Confining the equilibrium size of ¹A₁ in two electrons on charges 1, 1, 1/3, 1/3 and 1/3 (centred tetrahedron)

Two electrons move in the continuum around fixed point charges: X(2), X(3), X(4) and X(5) form a regular tetrahedron, at a distance R from X(1) at its centre. In atomic units Ĥ = h₁ + h₂ + 1/r₁₂ + C/R, with h = −∇²/2 − 1/r_X(1) − 1/r_X(2) − (1/3)/r_X(3) − (1/3)/r_X(4) − (1/3)/r_X(5). Here C/R is the centres' exact repulsion, so C is 3·(1/3)/1 + 1/1 + 3·(1/9)/1.633 + 3·(1/3)/1.633 ≈ 2.816. The point group is C3v, with X(1) at (0, 0, 0.22)R, X(2) at (0, 0, −0.78)R and X(3) at (0.94, 0, 0.56)R and the others placed by symmetry. E(R) is the lowest level in ¹A₁ (totally symmetric). Where is its minimum, with the shape held fixed?

Bounds are rounded outwards (lower ones down, upper ones up), C is rounded down in the bound for small R, and each chord's constant term comes from its rounded slope. Gaps and percentages come from the printed numbers, and the gaps are rounded up.

At each size, h is replaced by certified lower bounds on its levels, and 1/r₁₂ by the smaller (Q r₁₂ Q)⁻¹ on a set Q of orbital pairs. That is Bazley's lower bound on E, and it also gives a ρ below the next level. A normalized ψ of K correlated Gaussians gives the upper bound λ, with residual r = (Ĥ − λ)ψ. For a shift c that makes Ĥ + c positive, (Ĥ − E)(Ĥ − ρ)/(Ĥ + c) ≥ 0. This weighted form of Temple's inequality puts E within the gap μ(ρ + c)/(ρ − λ) of λ, for a certified μ ≥ ⟨r|(Ĥ + c)⁻¹|r⟩, rounded up far enough to cover the rounding of λ. An uncertified scan with a small basis locates the well and guides the choice of sizes. At R = 1.86, where ρ = −0.591 and c = 3.386:

K | λ | weighted gap
8 | −1.041 | 0.0198·2.795/0.450 ≤ 0.123
16 | −1.0488 | 0.00486·2.795/0.4578 ≤ 0.0297
32 | −1.05060 | 0.000859·2.795/0.45960 ≤ 0.00523
64 | −1.050913 | 0.000101·2.795/0.459913 ≤ 0.000614
128 | −1.0509478 | 1.07×10⁻⁵·2.795/0.4599478 ≤ 0.0000651

The well's lowest upper bound is U = −1.0509478, at R = 1.86. Other sizes, each with its own c, can do with fewer Gaussians where they lie well above that:

R | Bazley | ρ | K | λ | weighted gap | best lower bound L | seconds
0.5 | 0.6315 | 2.064 | 8 | 0.6846 | 0.0198·6.632/1.3794 ≤ 0.0952 | 0.6315 | 9.0
1.1 | −0.9274 | −0.102 | 16 | −0.8908 | 0.00356·3.838/0.7888 ≤ 0.0174 | −0.9082 | 10
1.6 | −1.0644 | −0.496 | 64 | −1.041176 | 9.46×10⁻⁵·3.044/0.545176 ≤ 0.000529 | −1.041705 | 27
1.775 | −1.0708 | −0.565 | 128 | −1.0500679 | 1.13×10⁻⁵·2.949/0.4850679 ≤ 0.0000687 | −1.0501366 | 78
1.83 | −1.0708 | −0.582 | 128 | −1.0508377 | 1.10×10⁻⁵·2.779/0.4688377 ≤ 0.0000653 | −1.0509030 | 71
1.86 | −1.0706 | −0.591 | 128 | −1.0509478 | 1.07×10⁻⁵·2.795/0.4599478 ≤ 0.0000651 | −1.0510129 | 76
1.895 | −1.0699 | −0.600 | 128 | −1.0508314 | 1.14×10⁻⁵·2.814/0.4508314 ≤ 0.0000712 | −1.0509026 | 68
1.95 | −1.0686 | −0.615 | 128 | −1.0501788 | 1.21×10⁻⁵·2.841/0.4351788 ≤ 0.0000790 | −1.0502578 | 62
2.15 | −1.0604 | −0.657 | 64 | −1.044166 | 0.000105·2.734/0.387166 ≤ 0.000742 | −1.044908 | 24
2.8 | −1.0221 | −0.733 | 64 | −1.010394 | 0.000115·2.422/0.277394 ≤ 0.001005 | −1.011399 | 20
4.4 | −0.9678 | −0.767 | 8 | −0.9592 | 0.0113·2.453/0.1922 ≤ 0.1443 | −0.9678 | 6.4
4.8 | −0.9660 | −0.761 | 64 | −0.964028 | 4.48×10⁻⁵·2.493/0.203028 ≤ 0.000551 | −0.964579 | 19
5.2 | −0.9662 | −0.752 | 8 | −0.9599 | 0.00771·2.547/0.2079 ≤ 0.0945 | −0.9662 | 7.7
7 | −0.9741 | −0.712 | 8 | −0.9678 | 0.00646·2.706/0.2558 ≤ 0.0684 | −0.9741 | 14

Scaling lengths by R turns R²Ĥ into a kinetic energy plus R times a fixed potential, so R²E is concave and lies above its chords. Between sizes a and b, R²(E − U) is therefore at least its own chord less |U|(R − a)(b − R). Give each size with L > U the reach w = R√((L − U)/|U|), rounded down. By Cauchy–Schwarz, E stays above U between two sizes whose reaches add up to more than the step between them:

R | L − U | w | w + next w, against the step
0.5 | 1.6824478 | 0.632 | 1.037 > 0.6
1.1 | 0.1427478 | 0.405 | 0.555 > 0.5
1.6 | 0.0092428 | 0.15 | 0.1993 > 0.175
1.775 | 0.0008112 | 0.0493 | 0.0612 > 0.055
1.83 | 0.0000448 | 0.0119 | —
1.86 | −0.0000651 | no reach | —
1.895 | 0.0000452 | 0.0124 | 0.0623 > 0.055
1.95 | 0.0006900 | 0.0499 | 0.2119 > 0.2
2.15 | 0.0060398 | 0.162 | 0.705 > 0.65
2.8 | 0.0395488 | 0.543 | 1.773 > 1.6
4.4 | 0.0831478 | 1.23 | 2.6 > 0.4
4.8 | 0.0863688 | 1.37 | 2.84 > 0.4
5.2 | 0.0847478 | 1.47 | 3.36 > 1.8
7 | 0.0768478 | 1.89 | —

For small R, uniting the centres and dropping the electrons' repulsion (1s², charge 3) gives E ≥ −9 + 2.8164/R, which is at least 0.38 up to R = 0.3. Its reach there is 0.35, and 0.982 > 0.2 joins it to R = 0.5. Over R ≤ 7, then, E is lowest between R = 1.83 and 1.895 (±1.7%), which proves a local minimum. The chords there, rounded down to R²E ≥ 3.6002565 − 3.8905058R and 3.6834558 − 3.9352366R, keep E above −1.051039 and −1.051057, so that minimum is in [−1.051057, −1.0509478]. E is at least −0.964579 at R = 4.8 and down to −0.9678 or less at 7, so a barrier separates the well from the latter size. Scaling a trial function of kinetic energy T from its own size a gives E(R) ≤ T(a/R)² + (λ − T)(a/R). That is weakest between R = 2.8 and 4.4, where T = 0.8623 and 0.9476, and keeps E below −0.925 all the way. So the barrier is between 0.0863688 and 0.126057 high. The minimum is between 0.0509478 and 0.051057 below separated centres with one 1s electron on a charge 1 and one 1s electron on another charge 1 (−1/2 − 1/2 = −1), a depth known to ±0.11%. Other ways of breaking up, or of changing shape, may lie lower. Bazley's bounds alone first exceed U at R = 1.1 and 2.8, going outwards.